Weighted cluster bounds for the Hubbard model on the Bernal stack of honeycomb lattices at n = 1/4

Spin-½ electrons move on an infinite three-dimensional lattice with sites A, B, C and D in each cell. Each cell's bonds, with the far end's cell offset in brackets, are of two types:
  α (in the layers): A–B, C–D, B–A(1,0,0), D–C(1,0,0), B–A(0,1,0), D–C(0,1,0)
  β (between layers): B–C, C–B(0,0,1)
Coordination numbers are 3 for A and D, and 5 for B and C.

  H = −Σ_bonds t T_ij + Σ_sites U d_i,

with T_ij = Σ_σ (c†_iσ c_jσ + h.c.), n_i = n_i↑ + n_i↓ and d_i = n_i↑ n_i↓. Here t = 1 and U = 8. There are n = 1/4 electrons per site, or 1 per cell, and e is the ground-state energy per site. How well do clusters of 2 to 8 sites, and stars, bound e from below?

Bounds are rounded outwards (lower ones down, upper ones up), and levels are rounded down unless marked “about”. Unless stated otherwise, gaps and percentages come from the printed numbers.

Single bonds. Sharing each site's terms equally among its bonds writes H − μ Σ n_i, with μ = −3.9, as a sum of two-site operators h.
  α, 6 per cell (1 = A, 2 = B): h = −T_12 + (8/3) d_1 + 1.6 d_2 + 1.3 n_1 + 0.78 n_2. Its covalent and two ionic singlets form [[2.08, −√2, −√2], [−√2, 79/15, 0], [−√2, 0, 3.16]]. With N = 0 to 4 electrons the lowest levels are 0, 1.04 − 0.02√2669 ≥ 0.0067, 0.7895, 3.9768 and 632/75.
  β, 2 per cell (1 = B, 2 = C): h = −T_12 + 1.6(d_1 + d_2) + 0.78(n_1 + n_2). Its covalent and even ionic singlets form [[1.56, −2], [−2, 3.16]]. The levels are 0, −0.22, 2.36 − 0.4√29 ≥ 0.2059, 2.94 and 6.32.
A cell has ⟨Σ n_i⟩ = 1, so e ≥ [6 × (0) + 2 × (−0.22) − 3.9]/4 = −1.0850.

Stars. Give each site its own terms, with μ = −2, and half of each of its bonds. Its neighbours then enter through a single orbital 2, with hopping ½√(Σt²).
  A and D: Σt² = 3 × 1², so h = −√0.75 T_12 + 8 d_1 + 2 n_1, with lowest levels 0, 1 − 0.5√7 ≥ −0.3229, −0.6037, 7 − 0.5√103 ≥ 1.9255 and 12 for N = 0 to 4.
  B and C: Σt² = 5 × 1², so h = −√1.25 T_12 + 8 d_1 + 2 n_1, with lowest levels 0, −0.5, −0.9178, 7 − 0.5√105 ≥ 1.8765 and 12 for N = 0 to 4.
So e ≥ [2 × (−0.6037) + 2 × (−0.9178) − 2]/4 ≥ −1.2608.

Upper bounds come from trial states. Uncorrelated sites, filled at random so as to minimize just the on-site terms, have energy 0. A Hartree–Fock state (local spins up to 0.15, a net spin of 0.11 per site) gives e ≤ −0.6398. Separate rods holding 3/4 of the bonds, in matrix-product states of bond dimension 50, give e ≤ −0.5843. A gap is the distance from a lower bound to −0.6398, relative to the energy 0.6398 gained over the uncorrelated sites.

Anderson's clusters. Averaging a ground state over the lattice's symmetries keeps its energy and gives equivalent terms equal means. The equivalent sites are A ~ D and B ~ C. So if a cluster operator h has the same total coefficient, for each type of term, as one cell of H − μ Σ n_i, then 4e − μ = ⟨h⟩, which is at least the lowest level λ of h over all sectors of particle number and Sᶻ. Each bound has its own best μ, and a cluster's means refer to a mixture of the lowest states of h with the right density. The table gives the lower bound on e when each total is shared equally, and when the shares are optimized. Sites are named by position, so B100 is site B of cell (1,0,0).
row | sites | shape | bonds | largest sector | equal weights | optimized | gap | seconds
(a) | A000 B000 C000 | path | 1α 1β | 9 | −1.1727 | −1.0406 | 63% | <0.1
(b) | B000 C000 D000 A010 | path | 2α 1β | 36 | −1.0406 | −1.0406 | 63% | <0.1
(c) | B000 C000 D000 C010 | path | 2α 1β | 36 | −1.0624 | −1.0131 | 58% | <0.1
(d) | A000 B000 C000 A010 A100 | star | 3α 1β | 100 | −1.1116 | −1.0016 | 57% | <0.1
(e) | B000 C000 D000 C010 C100 | tree | 3α 1β | 100 | −1.0474 | −0.9827 | 54% | 0.1
(f) | B000 C000 D000 A010 B010 C010 | 6-ring | 4α 2β | 400 | −0.9777 | −0.9777 | 53% | 0.1
(g) | C000 A001 B001 C001 A011 A101 | star | 3α 2β | 400 | −1.2578 | −0.9750 | 52% | 0.3
(h) | B000 C000 D000 A010 B010 C010 C100 | 6-ring, one dangling site | 5α 2β | 1225 | −1.0125 | −0.9746 | 52% | 1
(i) | B001 C010 A011 B011 C011 A021 A111 | tree | 4α 2β | 1225 | −1.2093 | −0.9679 | 51% | 1
(j) | B000 C000 D000 A010 B010 A100 B100 A110 | 6-ring, two dangling sites | 7α 1β | 4900 | −1.0778 | −0.9758 | 53% | 9
(k) | B011 C100 A101 B101 C101 A111 B111 A201 | tree | 5α 2β | 4900 | −1.2067 | −0.9516 | 49% | 4
With equal weights (d), (e), (g), (h), (i), (j) and (k) each lose to some smaller cluster. Optimized, (g) with 6 sites beats every equal-weight row. At equal size, optimized (g) beats (f), (i) beats (h) and (k) beats (j) despite having fewer bonds.

Number the sites as listed, from 1. Row (a) has bonds α 12, β 23. Its optimized weights, at μ = −4.16, round to
  h = −6 T_12 − 2 T_23 + 16 d_1 + 8 d_2 + 8 d_3 + 8.32 n_1 + 6.32 n_2 + 2 n_3.
With 0, 1, 2, … electrons the lowest levels are about 0.000, −0.003, 1.76, 8.10, 18.36, 38.11, 65.28. The proved minimum gives e ≥ [−0.0028 − 4.16]/4 = −1.0407. A separate certificate, not shown, has less rounded coefficients, and its own minimum over all particle numbers gives −1.0406.

Row (e) has bonds α 23 34 35, β 12. Its optimized weights, at μ = −3.39, round to
  h = −2.67 T_23 − 3.33(T_34 + T_35)/2 − 2 T_12 + 16 d_3 + 2.64 d_1 + 7.34 d_2 + 6.02(d_4 + d_5)/2 + 6.78 n_3 + 1.61 n_1 + 3.36 n_2 + 1.81(n_4 + n_5)/2.
The levels are about 0.00, −0.542, −0.540, 0.43, 2.04, 4.90, 8.63, 14.57, 21.98, 35.50, 59.12. The proved minimum gives e ≥ [−0.5419 − 3.39]/4 ≥ −0.9830. A separate certificate with less rounded coefficients gives −0.9827.

Row (g) has bonds α 23 35 36, β 13 34. Its optimized weights, at μ = −3.32, round to
  h = −6(T_23 + T_35 + T_36)/3 − 2(T_13 + T_34)/2 + 16(d_2 + d_5 + d_6)/3 + 4.42(d_1 + d_4)/2 + 11.58 d_3 + 6.64(n_2 + n_5 + n_6)/3 + 1.3(n_1 + n_4)/2 + 5.34 n_3.
The levels are about 0.00, −0.581, −0.579, 0.32, 1.83, 4.53, 7.28, 10.10, 14.59, 21.72, 28.93, 40.38, 58.56. The proved minimum gives e ≥ [−0.5806 − 3.32]/4 ≥ −0.9752. A separate certificate with less rounded coefficients gives −0.9750.

Row (k) has bonds α 16 34 46 48 67, β 24 45. In its certificate, at μ = −2.35, h is the sum over rows of the coefficient times the average of the operators.
operators | equal share | mean at equal shares (uncertified) | optimized coefficient, rounded
T_ij on α bonds, total −6:
  T_16, T_67 | 2/5 | 0.49 | −2.07
  T_34, T_48 | 2/5 | 0.63 | −1.44
  T_46 | 1/5 | 0.97 | −2.49
d_i on A and D, total 16:
  d_3, d_8 | 2/3 | 0.001 | 4.05
  d_6 | 1/3 | 0.01 | 11.95
d_i on B and C, total 16:
  d_1, d_7 | 2/5 | 0.0009 | 2.36
  d_2, d_5 | 2/5 | 0.002 | 3.58
  d_4 | 1/5 | 0.08 | 10.06
n_i on A and D, total 4.7:
  n_3, n_8 | 2/3 | 0.14 | 0.44
  n_6 | 1/3 | 0.40 | 4.26
n_i on B and C, total 4.7:
  n_1, n_7 | 2/5 | 0.15 | 0.44
  n_2, n_5 | 2/5 | 0.17 | 0.57
  n_4 | 1/5 | 0.71 | 3.69
The terms that leave no choice add −2(T_24 + T_45)/2.
The levels are about 0.00, −0.89, −1.456, −1.456, −1.34, −1.01, −0.62, 0.25, 1.49, 2.82, 4.79, 6.91, 9.10, 12.95, 18.51, 32.90, 50.80. The proved minimum gives e ≥ [−1.4563 − 2.35]/4 ≥ −0.9516. Equal weights let ⟨n_4⟩ exceed ⟨n_1⟩ by 0.56, and the optimum brings both to about 0.30.

Reweighting (k) gains 0.2551, or 45% of its gap at equal weights. By the unrounded bounds of separate runs, reweighting only n_i gives 93% of that gain, only d_i gives 36% and only T_ij gives 21%. Reweighting all but n_i gives 41%, all but d_i gives 95% and all but T_ij gives 97%.

The gap 0.3118 of (k) splits among the terms of H by the difference of their uncertified means:
term | coefficient per site | mean in the bound | in the best trial state | part of the gap
T_ij on α bonds | −1.5 | 0.4670 | 0.3084 | 0.238
T_ij on β bonds | −0.5 | 0.5732 | 0.3937 | 0.090
d_i on A and D | 4 | 0.0023 | 0.0014 | −0.004
d_i on B and C | 4 | 0.0066 | 0.0035 | −0.012

Result: −0.9516 ≤ e ≤ −0.6398, a gap of 49%. The lower bound comes from row (k), as worked above.